Consistent marginals for the spin-1 Heisenberg twisted AB₂ chain

Each cell n ∈ ℤ has spins aₙ, bₙ and cₙ of length 1 (ħ = 1), and

H = Σₙ [aₙ·bₙ + cₙ·aₙ₊₁ + 2 (aₙ·cₙ + bₙ·aₙ₊₁)].

Bound the ground-state energy per cell, e, by requiring a cluster's density matrix to look translation invariant.

Gaps and percentages come from the printed, rounded numbers, unless stated otherwise.

On the consecutive sites a₁, b₁, c₁, a₂, b₂, c₂ (written a₁…c₂), sharing each term equally among its copies gives

K = (1/2) (a₁·b₁ + a₂·b₂) + c₁·a₂ + a₁·c₁ + a₂·c₂ + 2 b₁·a₂,

whose translates add up to H. The lowest sectors of K begin at −7.225 for total spin 0 (15 multiplets), −7.527 for 1 (36) and −7.9981 for 2 (40). So e ≥ −7.999 (bounds are verified and rounded outwards). Averaged over translations, the true state has the same reduced density matrix (marginal) on a₁b₁c₁ and a₂b₂c₂, and minimizing ⟨K⟩ under that condition raises the bound to −7.646. To see what matters, each row below requires one more operator to have the same mean on all its copies in the cluster. Each was picked for its gain and simplicity, from up to 13 tried at that step.

operator | copies' means in the previous optimal density matrix | e ≥ | part of the full gain so far | lost if only this row is dropped (from unrounded values)
aₙ·cₙ | −1.66, −1.16 | −7.810 | 54% | 77%
aₙ·bₙ | −1.37, −0.87 | −7.656 | 97% | 42%
bₙ·cₙ | 0.962, 0.979 | −7.646 | 100% | 3%

The multipliers of these conditions add terms that cancel between translates. Rounded, they give the certificate

K′ = −0.2 a₁·b₁ + 1.2 a₂·b₂ + c₁·a₂ + 0.2 a₁·c₁ + 1.8 a₂·c₂ + 2 b₁·a₂ − 0.7 b₁·c₁ + 0.7 b₂·c₂.

The lowest sectors of K′ begin at −7.649 for total spin 1, −7.648 for 2 and −7.646 for 3. So e ≥ −7.649. The last row's −7.646 uses the multipliers before rounding, in a separate certificate.

Matrix-product states of bond dimension χ give e ≤ −6.803 (χ = 2), −7.447 (χ = 4), −7.516 (χ = 8) and −7.517 (χ = 16 to 32). The best product state found has −6.000, so the correlation energy is about 1.517. The table's three lower bounds impose no condition, equal means for the terms of H, and equal marginals. The gap from the third to −7.517 is given relative to the correlation energy.

best cluster tried of each length | states | no condition | terms of H | marginals | gap | time
a₁…a₂ | 81 | −9.292 | −9.292 | −9.292 | 117% | 0.07 s
b₁…c₂ | 243 | −7.663 | −7.663 | −7.663 | 9.6% | 0.05 s
a₁…c₂ | 729 | −7.999 | −7.656 | −7.646 | 8.5% | 0.4 s
b₁…b₃ | 2187 | −7.964 | −7.656 | −7.616 | 6.5% | 0.6 s
b₁…c₃ | 6561 | −7.593 | −7.587 | −7.566 | 3.2% | 9 s

Hence −7.566 ≤ e ≤ −7.517. The lower bound comes from the marginals on b₁…c₃, by a separate certificate that is not printed. On b₁…c₃, operators outside H close 30% of the gap left at −7.587.

uncertified mean | optimum on 6 spins | on 8 | trial state
aₙ·bₙ | −1.075 | −1.049 | −1.015
cₙ·aₙ₊₁ | −1.078 | −1.049 | −1.015
aₙ·cₙ | −1.372 | −1.367 | −1.372
bₙ·aₙ₊₁ | −1.374 | −1.367 | −1.372
bₙ·cₙ | 0.966 | 0.961 | 0.954

The optimum has entropy 2.52 bits on a₁…c₂ but 2.69 on a₁b₁c₁, a drop that no translation-invariant state can have.

With coefficient g on O = aₙ·cₙ + bₙ·aₙ₊₁, equal marginals within b₁…c₃ and freshly optimized trial states with χ ≤ 16 give:

g | e ≥ | e ≤ | product state | gap | ⟨O⟩ at the optimum | in the trial state
0.5 | −3.783 | −3.758 | −3.000 | 3.3% | −2.099 | −2.030
1 | −4.945 | −4.893 | −4.000 | 5.8% | −2.472 | −2.447
2 | −7.566 | −7.517 | −6.000 | 3.2% | −2.733 | −2.744
3 | −10.362 | −10.323 | −8.000 | 1.7% | −2.845 | −2.854
4 | −13.238 | −13.206 | −10.000 | 1.0% | −2.900 | −2.906